Cutting planes from counting electrons and coupling spins: 9 electrons in 6 orbitals of CCl at 1.59 Å

CCl, with its nuclei 1.59 Å apart along z. We keep 9 electrons in 6 localized ROHF/cc-pVDZ orbitals of the doublet, and freeze the other 14. Filled in the mean field: 1 = s(Cl), 2 = px(Cl), 3 = py(Cl), 4 = s(C). Half filled: 5 = px(C). Empty: 6 = py(C).

H = Σ h_pq E_pq + ½ Σ (pq|rs)(E_pq E_rs − δ_qr E_ps), where E_pq = a_p†a_q + b_p†b_q, and a and b annihilate up and down electrons. Our bounds are for this finite model, defined by these rounded integrals, with h_pq = h_qp, (pq|rs) = (qp|rs) = (rs|pq) and all others zero. All energies are in millihartree.
h11 = −4106, h22 = −3696, h33 = −3683, h44 = −3233, h55 = −3150, h66 = −3190, h14 = 41, h25 = 32, h36 = 87
(11|11) = 636, (11|22) = 500, (11|33) = 486, (11|44) = 224, (11|55) = 284, (11|66) = 288, (22|22) = 509, (22|33) = 450, (22|44) = 273, (22|55) = 333, (22|66) = 324, (33|33) = 496, (33|44) = 282, (33|55) = 326, (33|66) = 348, (44|44) = 621, (44|55) = 521, (44|66) = 539, (55|55) = 534, (55|66) = 497, (66|66) = 567
(12|12) = 88, (13|13) = 81, (14|14) = 2, (15|15) = 16, (16|16) = 17, (23|23) = 26, (24|24) = 6, (25|25) = 46, (26|26) = 5, (34|34) = 8, (35|35) = 5, (36|36) = 56, (45|45) = 93, (46|46) = 97, (56|56) = 26
(11|14) = 6, (11|25) = −82, (11|36) = −91, (22|14) = −6, (22|25) = −50, (22|36) = −50, (33|14) = −7, (33|25) = −33, (33|36) = −57, (44|14) = −8, (44|25) = 79, (44|36) = 87, (55|14) = −12, (55|25) = 70, (55|36) = 63, (66|14) = −12, (66|25) = 61, (66|36) = 78
(12|15) = −36, (12|24) = −1, (12|45) = 8, (13|16) = −36, (13|34) = −1, (13|46) = 8, (14|25) = −4, (14|36) = −3, (15|24) = −1, (15|45) = −8, (16|34) = −2, (16|46) = −9, (23|26) = −7, (23|35) = −5, (23|56) = 8, (24|45) = 21, (25|36) = 40, (26|35) = 5, (26|56) = 5, (34|46) = 26, (35|56) = 7

How far can a lower bound on the energy E of the lowest doublet be raised by linear inequalities that can be derived by hand, with no new matrix conditions? The variational 2-RDM (two-electron reduced density matrix) lower bound, or bootstrap, is a semidefinite program. Its unknowns are the one- and two-body moments (expectation values), and it minimizes ⟨H⟩ under conditions that the true state meets. The moments that it finds, the minimizer, need not be those of any state. They can be taken real, and averaged over spin rotations and the changes of orbitals' signs that leave H unchanged. For an open shell, averaging over rotations makes the program smaller but the bound weaker. We start with the sum rules ⟨N⟩ = 9, ⟨E_pq N⟩ = 9⟨E_pq⟩ and ⟨S²⟩ = ¾, and with ⟨O†O⟩ ≥ 0 for every O that removes two electrons (the P condition), adds two (Q) or moves one (G). At each step we try several further conditions, and keep the cheapest that gains at least two thirds as much as the best.

For orbital 1, say, n1 = E11, m1 = 2 − n1, q1 = n1 − 1, S1 is its spin, and z1 and s1 project on zero and single occupation. A configuration lists the number of electrons in each orbital. The upper bound comes from a truncated configuration-interaction (CI) trial state, here CI in the configurations 222210, 222012, 211221, 220212, 221211, 212220, 122112 and 210222, at −19138.100. Its main configurations, with their weights rounded down, are 222210 97.2%, 222012 1.9%, 211221 0.27%, 220212 0.27%, 221211 0.14%. We build several such states with the help of full CI, which is affordable here, and pick one with a small error. Full CI also guides the search, by showing how much is left to gain. Numbers are computed in floating point unless they are called proved. Proved bounds are rounded outwards. Unproved energies and gains can be off by 1 in their last digit, as we round them so that they add up. Working uses the printed numbers, an expectation value given without working uses the unrounded moments, and a 0 may be a small number rounded.

Step 1. P, Q and G give −19140.204, which leaves a gap of 2.104. We show a few of the moments, rounded, in units of 10⁻⁴. We mostly pick ones that differ a lot from the trial state's, or that a test below depends on.
moment | meaning | trial state | minimizer
m4 | holes in s(C) | 397 | 473
n6 | electrons in py(C) | 498 | 618
z4 | s(C) empty | 198 | 234
S4·S5 | spin correlation of s(C) and px(C) | 0 | 114
S5·S6 | spin correlation of px(C) and py(C) | 2 | −98
E63 | an electron from py(Cl) to py(C) | 301 | 328
E64² | a pair from s(C) to py(C) | −2774 | −3001
Against the trial state, the minimizer changes the terms of H that move no electrons by +1.83. Among the others, it saves most on moving a pair from s(C) to py(C) (−2.21), then an electron from py(Cl) to py(C) (−0.71).

To find the numbered tests, we scan thousands of simple inequalities at the minimizer, and pick a few that it breaks, favouring short ones with a large estimated gain.

(1) Let F be the part of H on s(C), px(C) and py(C), with the mean field of electrons outside (2 in orbital 1, 2 in orbital 2, 2 in orbital 3), which makes h44 = −1691, h55 = −1331, h66 = −1348, h45 = 0, h46 = 0 and h56 = 0.
Diagonalizing it for each number of electrons and spin that can occur there, and rounding down to eighths, shows that F is at least: (0, 0) 0, (1, ½) −1691, (2, 0) −2787.375, (2, 1) −2597, (3, ½) −3157.25, (3, 3/2) −3029, (4, 0) −3007.25, (4, 1) −3039, (5, ½) −2390, (6, 0) −1222.
With X = n4 + n5 + n6 − 3 and T = S4 + S5 + S6, it follows that F ≥ L = −3147.5 − 112 X + 248 X² − 14 T². This is a subsystem constraint.
As plain numbers, the minimizer has ⟨F⟩ = −3153.07, ⟨X⟩ = 0.0152, ⟨X²⟩ = 0.0281 and ⟨T²⟩ = 0.7555, so ⟨F − L⟩ = −3153.07 + 3147.5 + 112(0.0152) − 248(0.0281) + 14(0.7555) ≈ −0.26, which is impossible. The trial state gives 1.04. Mixing in 0.26/1.3 ≈ 20% of the trial state would repair it, so alone it can close at most that much of the gap.

(2) While s(C) holds one electron, the other orbitals have spin 0 or 1, to make ½ in all. Then S4·S = ½(S² + S4² − (S − S4)²) is ¾ or −¼. So S4·S ≤ ¾ s4.
⟨S4·S⟩ = ⟨¾ s4 + S1·S4 + S2·S4 + S3·S4 + S4·S5 + S4·S6⟩ = ¾(6) + (−1) + 0 + (−7) + 114 + (−3) = 107.5
⟨¾ s4 − S4·S⟩ = ¾(6) − 107.5 = −103, which is impossible. The trial state gives 1.1.

(3) W = S2·S4 − S4·S5 vanishes unless s(C) has an unpaired electron. If only orbital 2 has one too, W ≥ −¾, and if only 5 has, W ≥ −¼. If both have, W is 0 in the quartet and ±½√3 in the doublets. So, rounding down, W ≥ −⅞ s4.
⟨⅞ s4 + S2·S4 − S4·S5⟩ = ⅞(6) + 0 − 114 ≈ −109, which is impossible. The trial state gives 1.3.

A triangle inequality says that the probabilities of an occupation pattern on three spin orbitals and of its opposite have a nonnegative sum.
A condition's cost is its number of Lagrange multipliers: one for an equation or inequality, and r(r + 1)/2 for each spin block with r rows, which makes 2034 for P, Q and G. Its gain is the rise in the bound when we add it and solve again.
condition | cost | gain
(1) alone | 1 | 0.093
(2) alone | 1 | 1.120
(3) alone | 1 | 1.227
(2) for every choice of orbitals | 6 | 1.130
(3) for every choice of orbitals | 120 | 1.257
all triangle inequalities | 440 | 1.234
We keep (3) alone, and the gap falls to 0.877.

Step 2.
moment | meaning | trial state | minimizer
S3·S4 | spin correlation of py(Cl) and s(C) | 0 | −6
S3·S5 | spin correlation of py(Cl) and px(C) | −10 | −42
S5·S6 | spin correlation of px(C) and py(C) | 2 | 36
E63 | an electron from py(Cl) to py(C) | 301 | 355
E65² | a pair from px(C) to py(C) | 0 | −59

(4) While py(Cl) holds one electron, the other orbitals have spin 0 or 1, to make ½ in all. Then S3·S = ½(S² + S3² − (S − S3)²) is ¾ or −¼. So S3·S ≥ −¼ s3.
⟨S3·S⟩ = ⟨¾ s3 + S1·S3 + S2·S3 + S3·S4 + S3·S5 + S3·S6⟩ = ¾(57) + 0 + (−10) + (−6) + (−42) + (−16) ≈ −31
⟨¼ s3 + S3·S⟩ = ¼(57) + (−31) = −16.75, which is impossible. The trial state gives 5.3. So alone it can close at most 16.75/22.05 ≈ 76% of the gap.

(5) The spin of s(C) can't pair fully with s(Cl) and py(Cl) at once. They have spin j ≤ 1, and its product with a spin ½ is at least −(j + 1)/2. So S4·(S1 + S3) ≥ −s4.
⟨s4 + S1·S4 + S3·S4⟩ = 3 + (−1) + (−6) = −4, which is impossible. The trial state gives 0.4.

(6) An orbital that is empty or doubly occupied acts as a spin ½ (Anderson's pseudospin), which adding a pair flips. W = ¼[(n5 − 1)(n6 − 1) − (E56² + E65²)] is a product of the pseudospins of px(C) and py(C). It is ¼ or −¾ if neither is singly occupied, and otherwise 0. So W ≤ ¼(1 − s5).
⟨¼(1 − s5) − W⟩ = ⟨¼ + ¼ q5 − ¼ s5 − ¼ q5n6 + ½ E65²⟩ = 2500 + ¼(23) − ¼(9959) − ¼(15) + ½(−59) = −17.25, which is impossible. The trial state gives 7.9. So alone it can close at most 17.25/25.15 ≈ 69% of the gap.

condition | cost | gain
(4) alone | 1 | 0.044
(5) alone | 1 | 0.016
(6) alone | 1 | 0.033
(4) for every choice of orbitals | 6 | 0.044
(2) for every choice of orbitals | 6 | 0.010
(6) for every choice of orbitals | 30 | 0.033
(5) for every choice of orbitals | 60 | 0.016
all triangle inequalities | 440 | 0.013
The last addition has cut the gain of (2) for every choice of orbitals from 1.130 to 0.010. We keep (4) alone, and the gap falls to 0.833.

Step 3. The unit is now 10⁻⁵.
moment | meaning | trial state | minimizer
q5 | excess electrons in px(C) | 311 | 39
z4 | s(C) empty | 1977 | 1978
S3·S5 | spin correlation of py(Cl) and px(C) | −102 | −261
S4·S5 | spin correlation of s(C) and px(C) | 0 | 17
E63 | an electron from py(Cl) to py(C) | 3010 | 3049

(7) The spin of px(C) can couple to s(C) only while that holds one electron, and S4·S5 is −¾ in a singlet and ¼ in a triplet. So S4·S5 ≤ ¼ s4.
⟨¼ s4 − S4·S5⟩ = ¼(23) − 17 = −11.25, which is impossible. The trial state gives 3.9. So alone it can close at most 11.25/15.15 ≈ 74% of the gap.

(8) X = m2 − q5, or 3 less the electrons in px(Cl) and px(C), takes integer values, so X² ≥ X.
⟨X⟩ = ⟨m2 − q5⟩ = 389 − 39 = 350
⟨X²⟩ = ⟨1 + m2 + 2 z2 − s5 − 2 m2q5⟩ = 100000 + 389 + 2(6) − 99604 − 2(330) = 137
⟨½X(X − 1)⟩ = ½(137) − ½(350) = −106.5, which is impossible. The trial state gives 0.

(9) An odd number of electrons in px(C) leaves a net spin. With Y = q5 and T = 2 S1 + 2 S4 − S5, Y + 2Tz is odd, so its square is at least 1, and averaging over rotations gives 3Y² + 4T² ≥ 3.
⟨Y²⟩ = ⟨1 − s5⟩ = 100000 − 99604 = 396
⟨T²⟩ = ⟨3 s1 + 3 s4 + ¾ s5 + 8 S1·S4 − 4 S1·S5 − 4 S4·S5⟩ = 3(20) + 3(23) + ¾(99604) + 8(−15) − 4(7) − 4(17) = 74616
⟨3Y² + 4T² − 3⟩ = 3(396) + 4(74616) − 300000 = −348, which is impossible. The trial state gives 0.3.

condition | cost | gain
(7) alone | 1 | 0.013
(8) alone | 1 | 0.008
(9) alone | 1 | 0.018
(6) alone | 1 | 0.015
(8) for every choice of orbitals | 15 | 0.008
(7) for every choice of orbitals | 30 | 0.013
(6) for every choice of orbitals | 30 | 0.015
(9) for every choice of orbitals | 60 | 0.019
all triangle inequalities | 440 | 0.000
We keep (9) alone, and the gap falls to 0.815.

One more scan finds no promising inequality that differs much from the earlier tests, so we stop.

Erdahl's T1 condition is ⟨O†O + OO†⟩ ≥ 0 for any sum O of products of three annihilators. The three-body terms cancel. T2 is like T1, but for products of a creator followed by two annihilators. T2′ extends T2 by letting each of its two squares add its own single annihilators, on any of the same orbitals, to O.
These three additions cost 3, and close 61% of the gap. Leaving out each addition in turn would lose 0.000, 0.049 and 0.018. So (3) could now be dropped. For comparison, P, Q and G would leave 1.043 with all of T1 at a cost of 2695, or 0.177 with all of T2′ at a cost of 30201. On top of all of T2′, our inequalities would add next to nothing.

For the member of the multiplet with Sz = S, which S₊ annihilates, instead of the average over rotations, P, Q and G alone would cost 5772 and leave an energy gap of 0.190.

For the conditions that we kept, the Lagrange multipliers write H as a constant plus terms with nonnegative expectation values (a sum-of-squares certificate, too long to print). Rounding them and the trial state, checking in exact arithmetic and rounding the result outwards proves −19138.915 ≤ E ≤ −19138.100.
Evaluating the certificate in the trial state shows where the remaining gap is, rounded so as to add up: 0.039 in P, 0.414 in Q, 0.331 in G and 0.031 in (4). The other conditions have under 0.001 each. Full CI gives −19138.257, so 0.157 of the gap is the trial state's own error.